Glauber dynamics of the Ising model with mixed couplings in a field on the anisotropic triangular lattice

Every site of the anisotropic triangular lattice (each site has 4 slanted bonds and 2 horizontal bonds) has a spin + or −. A configuration's weight has a factor 9/10 per slanted bond with equal spins, 3/2 per horizontal bond with equal spins and 2 per +. At rate 1 each site is redrawn given the rest. Bound the generator's least nonzero decay rate Δ, for all large periodic systems whose sides are multiples of 6 cells.

All bounds and ranges are rounded outwards (lower limits down, upper ones up). The percentage width comes from the printed bounds.

Dobrushin's bound. A one-site difference between two coupled copies heals at rate 1. It spreads to a neighbour no faster than its influence, the total variation by which it changes that neighbour's law. So Δ ≥ 1 − Σ influence. Throughout, outside neighbours are treated as independent, even if shared or adjacent, which only adds cases. A site's law, as one neighbour (the partner) changes, with one row for each value of its odds:
other neighbours | odds +:− without the partner | P(+) if the partner is +, − | influence (decimals rounded up)
slanted bond (largest only):
slanted +++, horizontal +− | 729:500 | 6561/11561, 81/131 | 0.0509
slanted +++, horizontal −− | 81:125 | 729/1979, 18/43 | 0.0503
slanted ++−, horizontal +− | 9:5 | 81/131, 2/3 | 19/393
slanted ++−, horizontal −− | 4:5 | 18/43, 8/17 | 38/731
slanted +−−, horizontal +− | 20:9 | 2/3, 200/281 | 38/843
slanted +−−, horizontal −− | 80:81 | 8/17, 800/1529 | 0.0527
slanted −−−, horizontal +− | 2000:729 | 200/281, 20000/26561 | 0.0413
slanted −−−, horizontal −− | 8000:6561 | 800/1529, 80000/139049 | 0.0522
horizontal bond (largest only):
slanted ++++, horizontal + | 19683:10000 | 59049/79049, 6561/11561 | 0.1795
slanted ++++, horizontal − | 2187:2500 | 6561/11561, 729/1979 | 0.1992
slanted +++−, horizontal + | 243:100 | 729/929, 81/131 | 0.1664
slanted +++−, horizontal − | 27:25 | 81/131, 18/43 | 1125/5633
slanted ++−−, horizontal + | 3:1 | 9/11, 2/3 | 5/33
slanted ++−−, horizontal − | 4:3 | 2/3, 8/17 | 10/51
slanted +−−−, horizontal − | 400:243 | 200/281, 800/1529 | 0.1886
slanted −−−−, horizontal − | 40000:19683 | 20000/26561, 80000/139049 | 0.1777
With the largest influences rounded up, 1 − (4·0.0527 + 2·0.1998) gives Δ ≥ 0.3896.

Pairs. Minus the generator is a sum H of projectors hₓ = 1 − (conditional average over site x), which commute unless adjacent, so H² ≥ H + Σ{h,h′} over bonds. Also {h,h′} ≥ −c(h + h′), with c the two sites' maximal correlation given the rest. The largest distinct values:
bond | their odds without each other | joint weights | c²
slanted | 80:81, 80:81 | [[6400,7200], [7200,6561]] | 0.00277
horizontal | 27:25, 27:25 | [[729,450], [450,625]] | 253125²/(1179·1075·1179·1075) = 0.0399
So the largest c on each bond equals the largest influence, and this gains nothing on Dobrushin.

The coefficient of h may depend on the other sites, which h leaves alone. An exact check shows {h,h′} + ah + a′h′ ≥ 0 with these a, listed by the site's odds without its partner, for partner +, −:
slanted bond: 6561:2000 → 0.04, 0.06; 8000:6561 → 0.04, 0.08; 729:500 → 0.04, 0.07; 2000:729 → 0.04, 0.07; 81:125 → 0.04, 0.07; 500:81 → 0.03, 0.05; 81:20 → 0.03, 0.06; 9:5 → 0.04, 0.07; 20:9 → 0.04, 0.07; 80:81 → 0.04, 0.07; 4:5 → 0.04, 0.07; 5:1 → 0.03, 0.05
horizontal bond: 19683:10000 → 0.21, 0.15; 40000:19683 → 0.23, 0.12; 2187:2500 → 0.24, 0.2; 10000:2187 → 0.19, 0.06; 243:100 → 0.2, 0.13; 400:243 → 0.22, 0.15; 27:25 → 0.23, 0.19; 100:27 → 0.19, 0.09; 3:1 → 0.19, 0.11; 4:3 → 0.23, 0.17
Over its bonds, a site's a add up, for example, to 4·0.04 + 2·0.21 = 0.58 amid slanted ++++, horizontal ++; 4·0.04 + 0.15 + 0.24 = 0.55 amid slanted ++++, horizontal +−; 0.06 + 3·0.03 + 2·0.2 = 0.55 amid slanted +++−, horizontal ++; 0.07 + 3·0.04 + 0.13 + 0.23 = 0.55 amid slanted +++−, horizontal +−; 2·0.06 + 2·0.03 + 2·0.19 = 0.56 amid slanted ++−−, horizontal ++; 2·0.07 + 2·0.04 + 0.11 + 0.23 = 0.56 amid slanted ++−−, horizontal +−; 0.07 + 3·0.04 + 2·0.19 = 0.57 amid slanted +++−, horizontal −−; 2·0.04 + 2·0.07 + 2·0.17 = 0.56 amid slanted ++−−, horizontal −−. The largest possible sum is 0.58, so Δ ≥ 0.42.

Clusters. A semidefinite program shares the products in H² among the bonds and the connected sets of k sites, so that each set's Σb{h,h′} + Σah is ≥ 0 for every boundary. Then Δ ≥ 1 − Σa, summed over the sets that contain a site.
k | shapes | boundary cases | Δ ≥ (each a constant) | Δ ≥ (each a depends on the neighbours) | unknowns in the latter | seconds
2 | 2 | 133 | 0.390 | 0.468 | 44 | 0.07
3 | 4 | 2394 | 0.405 | 0.479 | 274 | 5
Without the positive products of non-neighbours, k = 3 gives 0.473.

Upper bound. Δ ≤ ⟨H²⟩/⟨H⟩ for any test function. Take Σεₓuₓ, with u = 1, −1 on +, − and ε changing sign across slanted bonds only. With dₓ = hₓuₓ, the ratio is 1 + 2Σ_bonds Re(ε*ε′)⟨dd′⟩/Σ_sites |ε|²⟨d²⟩. Each average lies between its extremes over all boundary conditions of a surrounding patch:
patch | ⟨d²⟩ | ⟨dd′⟩ slanted | ⟨dd′⟩ horizontal | Δ ≤
10 sites (0.02 s) | 0.719 to 0.875 | 0.0278 to 0.0381 | −0.159 to −0.118 | 0.604
14 sites (0.03 s) | 0.748 to 0.865 | 0.0292 to 0.037 | −0.156 to −0.12 | 0.588
20 sites (0.5 s) | 0.769 to 0.822 | 0.0308 to 0.0357 | −0.152 to −0.129 | 0.537
Per cell, the last is 1 + (−4·0.0308 − 2·0.129)/(0.822). So 0.479 ≤ Δ ≤ 0.537, a width of 11% of the upper bound.